Hydrogen in a lens-shaped cavity and an electric field

Hard paraboloids keep an electron to r + z < 4 and r − z < 4, with H = −½∇² − 1/r + z, in atomic units. Enclose E, the lowest level with L_z = 2, in the 3D continuum.

Bounds are rounded outwards (lower ones down, upper ones up), as are the least and greatest ratios before they are added. Gaps come from the printed numbers.

The cavity runs from z = −2 to 2, so the free atom gives E ≥ −1/18 − 2.

With ξ = r + z, η = r − z and ψ = (x + iy)² f(ξ)g(η), r(H − ε)ψ/ψ = α(ξ) + β(η) − 1, where
  αf = −ξf″ − 3f′ + (0.25ξ² − ½εξ)f,
  βg = −ηg″ − 3g′ + (−0.25η² − ½εη)g.
For positive f and g that vanish at the wall, min α + min β ≥ 1 proves E ≥ ε, and max α + max β ≤ 1 proves E ≤ ε, since (H − ε)ψ/ψ then has one sign (Barta). Put ξ = 4t in f and η = 4t in g, with derivatives in t from now on. When a quotient's numerator and denominator are expanded in t^j(1 − t)^(n − j), it is a weighted mean of the ratios of their coefficients.

At ε = 1:
  αf = −0.25t f″ − 0.75f′ − (2t − 4t²)f, and a finite α needs f″(1) = −3f′(1),
  f = (1 − t)(9 − 9t − 2t² + 6t³ − 2t⁴) = 9 − 18t + 7t² + 8t³ − 8t⁴ + 2t⁵,
  α = (13.5 − 18.5t + 23.5t² − 14.5t³ − 20t⁴ + 28t⁵ − 8t⁶)/(9 − 9t − 2t² + 6t³ − 2t⁴),
  with ratios 13.5/9 ≈ 1.5000, 62.5/45 ≈ 1.3889, 133.5/88 ≈ 1.5170, 164.5/88 ≈ 1.8693, 95/49 ≈ 1.9388, 27/15 ≈ 1.8000, 4/2 ≈ 2.0000.
  βg = −0.25t g″ − 0.75g′ − (2t + 4t²)g, and a finite β needs g″(1) = −3g′(1),
  g = (1 − t)(3 + 4t + t² − 8t⁴ + 4t⁵) = 3 + t − 3t² − t³ − 8t⁴ + 12t⁵ − 4t⁶,
  β = (−0.75 − 0.75t − 11t² + 39t³ − 52t⁴ + 16t⁵ + 24t⁶ − 16t⁷)/(3 + 4t + t² − 8t⁴ + 4t⁵),
  with ratios −0.75/3 ≈ −0.2500, −6/25 ≈ −0.2400, −31.25/88 ≈ −0.3551, −53.5/170 ≈ −0.3147, −47.25/187 ≈ −0.2527, −43/113 ≈ −0.3805, −8.75/34 ≈ −0.2574, −1.5/4 ≈ −0.3750.
Since 1.388 − 0.381 > 1, E ≥ 1.

At ε = 1.3:
  αf = −0.25t f″ − 0.75f′ − (2.6t − 4t²)f,
  f = (1 − t)(9 − 9t − 2t² + 6t³ − 2t⁴) = 9 − 18t + 7t² + 8t³ − 8t⁴ + 2t⁵,
  α = (13.5 − 23.9t + 28.9t² − 13.3t³ − 23.6t⁴ + 29.2t⁵ − 8t⁶)/(9 − 9t − 2t² + 6t³ − 2t⁴),
  with ratios 13.5/9 ≈ 1.5000, 57.1/45 ≈ 1.2689, 111.9/88 ≈ 1.2716, 133.3/88 ≈ 1.5148, 73.4/49 ≈ 1.4980, 19.2/15 ≈ 1.2800, 2.8/2 ≈ 1.4000.
  βg = −0.25t g″ − 0.75g′ − (2.6t + 4t²)g,
  g = (1 − t)(5 + 9t + 2t² + 2t³ − 19t⁴ + 9t⁵) = 5 + 4t − 7t² − 21t⁴ + 28t⁵ − 9t⁶,
  β = (−3 − 2t − 32.4t² + 95.8t³ − 121.2t⁴ + 41.4t⁵ + 52.6t⁶ − 36t⁷)/(5 + 9t + 2t² + 2t³ − 19t⁴ + 9t⁵),
  with ratios −3/5 ≈ −0.6000, −23/44 ≈ −0.5227, −107.4/161 ≈ −0.6671, −201.2/322 ≈ −0.6248, −207/364 ≈ −0.5687, −164.4/224 ≈ −0.7339, −40/68 ≈ −0.5882, −4.8/8 ≈ −0.6000.
Since 1.515 − 0.522 < 1, E ≤ 1.3.

Polynomials fitted to flatten α and β do better, and are checked exactly. Numerical solutions guide the fits and each ε. The ranges are taken at ε ≈ E, and gaps are relative to the rise 1.22 above the free level. Degree 2 gave no enclosure.
degree | range of α | range of β | lower | upper | relative gap | seconds
3 | 0.35 | 0.89 | 0.7 | 2.0 | 1.1 | 0.2
4 | 0.35 | 0.64 | 0.93 | 1.54 | 0.50 | 0.1
6 | 0.0044 | 0.0090 | 1.1604 | 1.1679 | 0.0061 | 0.1
8 | 5.7e-4 | 0.0012 | 1.1637 | 1.1648 | 9.0e-4 | 0.1
11 | 1.7e-6 | 3.0e-6 | 1.1642381 | 1.1642408 | 2.2e-6 | 0.2
15 | 7.8e-11 | 1.1e-9 | 1.16423942140 | 1.16423942208 | 5.6e-10 | 0.3
α and β approach the separation constants 1.482 and −0.482 (uncertified).

Varying the limit on r + z:
limit on r + z | lower | upper
2.8 | 1.525662 | 1.525663
3.6 | 1.239830 | 1.239831
4 | 1.164239 | 1.164240
5.6 | 1.054042 | 1.054043